Conserved strings in an Ising model with transverse fields on some sites on a triangular prism

Each site has a spin ½ with Pauli matrices X, Y, Z, and a string is a product of these. Find the lowest eigenvalue E₀, and the next, of
  (a) H = Z₁Z₂ + Z₁Z₃ + Z₁Z₄ + Z₂Z₃ + Z₂Z₅ + Z₃Z₆ + Z₄Z₅ + Z₄Z₆ + Z₅Z₆ − 3X₂ − 2X₆
  (b) H = −Z₁Z₂ + Z₁Z₃ + 2Z₁Z₄ + Z₂Z₃ − Z₂Z₅ + 2Z₃Z₆ − Z₄Z₅ − Z₄Z₆ + Z₅Z₆ − X₁ − X₅
  (c) H = −Z₁Z₂ − Z₁Z₃ − Z₁Z₄ − Z₂Z₃ − Z₂Z₅ − Z₃Z₆ − Z₄Z₅ − Z₄Z₆ − Z₅Z₆ − X₆

Lower bounds are rounded down. Percentages come from the rounded numbers as printed.

(a) A sum Σ aP of mutually anticommuting strings squares to Σ a², so it is at least −√(Σ a²). Splitting the terms into such groups,
  −3X₂ + Z₁Z₂ ≥ −√(9 + 1) = −√10
  −2X₆ + Z₃Z₆ ≥ −√(4 + 1) = −√5
  Z₁Z₃ + Z₂Z₃ + Z₁Z₄ + Z₂Z₅ + Z₄Z₅ + Z₄Z₆ + Z₅Z₆ ≥ −7 (term by term)
and E₀ ≥ −7 − √5 − √10 ≥ −12.3984.

The independent strings q₁ = Z₁Z₃, q₂ = Z₁Z₄ and q₃ = Z₁Z₅ commute with each other and with every term, so each can be set to ±1. Since Z₂Z₃ = q₁·Z₁Z₂, Z₂Z₅ = q₃·Z₁Z₂, Z₄Z₆ = q₁q₂·Z₃Z₆, Z₅Z₆ = q₁q₃·Z₃Z₆, Z₁Z₃ = q₁, Z₁Z₄ = q₂, Z₄Z₅ = q₂q₃,
  H = q₁ + q₂ + q₂q₃ + (1 + q₁ + q₃)Z₁Z₂ − 3X₂ + (1 + q₁q₂ + q₁q₃)Z₃Z₆ − 2X₆.
Here Z₁Z₂ and X₂ anticommute, and Z₃Z₆ and X₆ anticommute, while the two groups commute. In a sector both groups and their product are traceless, so each gives a square root with either sign.

Each row is a sector. Its lowest level is the constant, if any, minus the length of each vector of coefficients.
q₁ q₂ q₃ | constant | coefficients of Z₁Z₂, X₂ | coefficients of Z₃Z₆, X₆ | lowest level
+ + + | 3 | (3, −3) | (3, −2) | 3 − 3√2 − √13 ≈ −4.848
+ + − | 1 | (1, −3) | (1, −2) | 1 − √5 − √10 ≈ −4.398
+ − + | −1 | (3, −3) | (1, −2) | −1 − 3√2 − √5 ≈ −7.479
+ − − | 1 | (1, −3) | (−1, −2) | 1 − √5 − √10 ≈ −4.398
− + + | 1 | (1, −3) | (−1, −2) | 1 − √5 − √10 ≈ −4.398
− + − | −1 | (−1, −3) | (1, −2) | −1 − √5 − √10 ≈ −6.398
− − + | −3 | (1, −3) | (1, −2) | −3 − √5 − √10 ≈ −8.398
− − − | −1 | (−1, −3) | (3, −2) | −1 − √10 − √13 ≈ −7.768

Each choice of the q's and of the roots' signs holds two states. So E₀ = −3 − √5 − √10 ≈ −8.3983, with two states. The next level is −1 − √10 − √13, and the gap is 2 + √5 − √13 ≈ 0.6305. The first bound was 48% too low.

(b) Grouping the terms,
  −X₁ + 2Z₁Z₄ ≥ −√(1 + 4) = −√5
  −X₅ − Z₂Z₅ ≥ −√(1 + 1) = −√2
  −Z₁Z₂ + Z₁Z₃ + Z₂Z₃ − Z₄Z₅ + 2Z₃Z₆ − Z₄Z₆ + Z₅Z₆ ≥ −8 (term by term)
and E₀ ≥ −8 − √2 − √5 ≥ −11.6503.

The independent strings q₁ = Z₂Z₃, q₂ = Z₂Z₄ and q₃ = Z₂Z₆ commute with each other and with every term, so each can be set to ±1. Since Z₁Z₃ = q₁·Z₁Z₂, Z₁Z₄ = q₂·Z₁Z₂, Z₄Z₅ = q₂·Z₂Z₅, Z₅Z₆ = q₃·Z₂Z₅, Z₂Z₃ = q₁, Z₃Z₆ = q₁q₃, Z₄Z₆ = q₂q₃,
  H = q₁ + 2q₁q₃ − q₂q₃ + (−1 + q₁ + 2q₂)Z₁Z₂ − X₁ + (−1 − q₂ + q₃)Z₂Z₅ − X₅.
Here Z₁Z₂ and X₁ anticommute, and Z₂Z₅ and X₅ anticommute, while the two groups commute. In a sector both groups and their product are traceless, so each gives a square root with either sign.

q₁ q₂ q₃ | constant | coefficients of Z₁Z₂, X₁ | coefficients of Z₂Z₅, X₅ | lowest level
+ + + | 2 | (2, −1) | (−1, −1) | 2 − √2 − √5 ≈ −1.650
+ + − | 0 | (2, −1) | (−3, −1) | −√5 − √10 ≈ −5.398
+ − + | 4 | (−2, −1) | (1, −1) | 4 − √2 − √5 ≈ 0.350
+ − − | −2 | (−2, −1) | (−1, −1) | −2 − √2 − √5 ≈ −5.650
− + + | −4 | (0, −1) | (−1, −1) | −5 − √2 ≈ −6.414
− + − | 2 | (0, −1) | (−3, −1) | 1 − √10 ≈ −2.162
− − + | −2 | (−4, −1) | (1, −1) | −2 − √2 − √17 ≈ −7.537
− − − | 0 | (−4, −1) | (−1, −1) | −√2 − √17 ≈ −5.537

Each choice of the q's and of the roots' signs holds two states. So E₀ = −2 − √2 − √17 ≈ −7.5373, with two states. The next level is −5 − √2, and the gap is −3 + √17 ≈ 1.1231. The first bound was 55% too low.

(c) Grouping the terms,
  −X₆ − Z₃Z₆ ≥ −√(1 + 1) = −√2
  −Z₁Z₂ − Z₁Z₃ − Z₂Z₃ − Z₁Z₄ − Z₂Z₅ − Z₄Z₅ − Z₄Z₆ − Z₅Z₆ ≥ −8 (term by term)
and E₀ ≥ −8 − √2 ≥ −9.4143.

The independent strings q₁ = Z₁Z₂, q₂ = Z₁Z₃, q₃ = Z₁Z₄ and q₄ = Z₂Z₅ commute with each other and with every term, so each can be set to ±1. Since Z₄Z₆ = q₂q₃·Z₃Z₆, Z₅Z₆ = q₁q₂q₄·Z₃Z₆, Z₁Z₂ = q₁, Z₁Z₃ = q₂, Z₁Z₄ = q₃, Z₂Z₃ = q₁q₂, Z₂Z₅ = q₄, Z₄Z₅ = q₁q₃q₄,
  H = −q₁ − q₂ − q₃ − q₁q₂ − q₄ − q₁q₃q₄ + (−1 − q₂q₃ − q₁q₂q₄)Z₃Z₆ − X₆.
Here Z₃Z₆ and X₆ anticommute. In a sector their sum is traceless, and gives a square root with either sign.

q₁ q₂ q₃ q₄ | constant | coefficients of Z₃Z₆, X₆ | lowest level
+ + + + | −6 | (−3, −1) | −6 − √10 ≈ −9.162
+ + + − | −2 | (−1, −1) | −2 − √2 ≈ −3.414
+ + − + | −2 | (−1, −1) | −2 − √2 ≈ −3.414
+ + − − | −2 | (1, −1) | −2 − √2 ≈ −3.414
+ − + + | −2 | (1, −1) | −2 − √2 ≈ −3.414
+ − + − | 2 | (−1, −1) | 2 − √2 ≈ 0.586
+ − − + | 2 | (−1, −1) | 2 − √2 ≈ 0.586
+ − − − | 2 | (−3, −1) | 2 − √10 ≈ −1.162
− + + + | 0 | (−1, −1) | −√2 ≈ −1.414
− + + − | 0 | (−3, −1) | −√10 ≈ −3.162
− + − + | 0 | (1, −1) | −√2 ≈ −1.414
− + − − | 4 | (−1, −1) | 4 − √2 ≈ 2.586
− − + + | 0 | (−1, −1) | −√2 ≈ −1.414
− − + − | 0 | (1, −1) | −√2 ≈ −1.414
− − − + | 0 | (−3, −1) | −√10 ≈ −3.162
− − − − | 4 | (−1, −1) | 4 − √2 ≈ 2.586

Each choice of the q's and of the roots' signs holds two states. So E₀ = −6 − √10 ≈ −9.1623, with two states. The next level is −2 − √2, and the gap is 4 − √2 + √10 ≈ 5.7481. The first bound was 2.8% too low.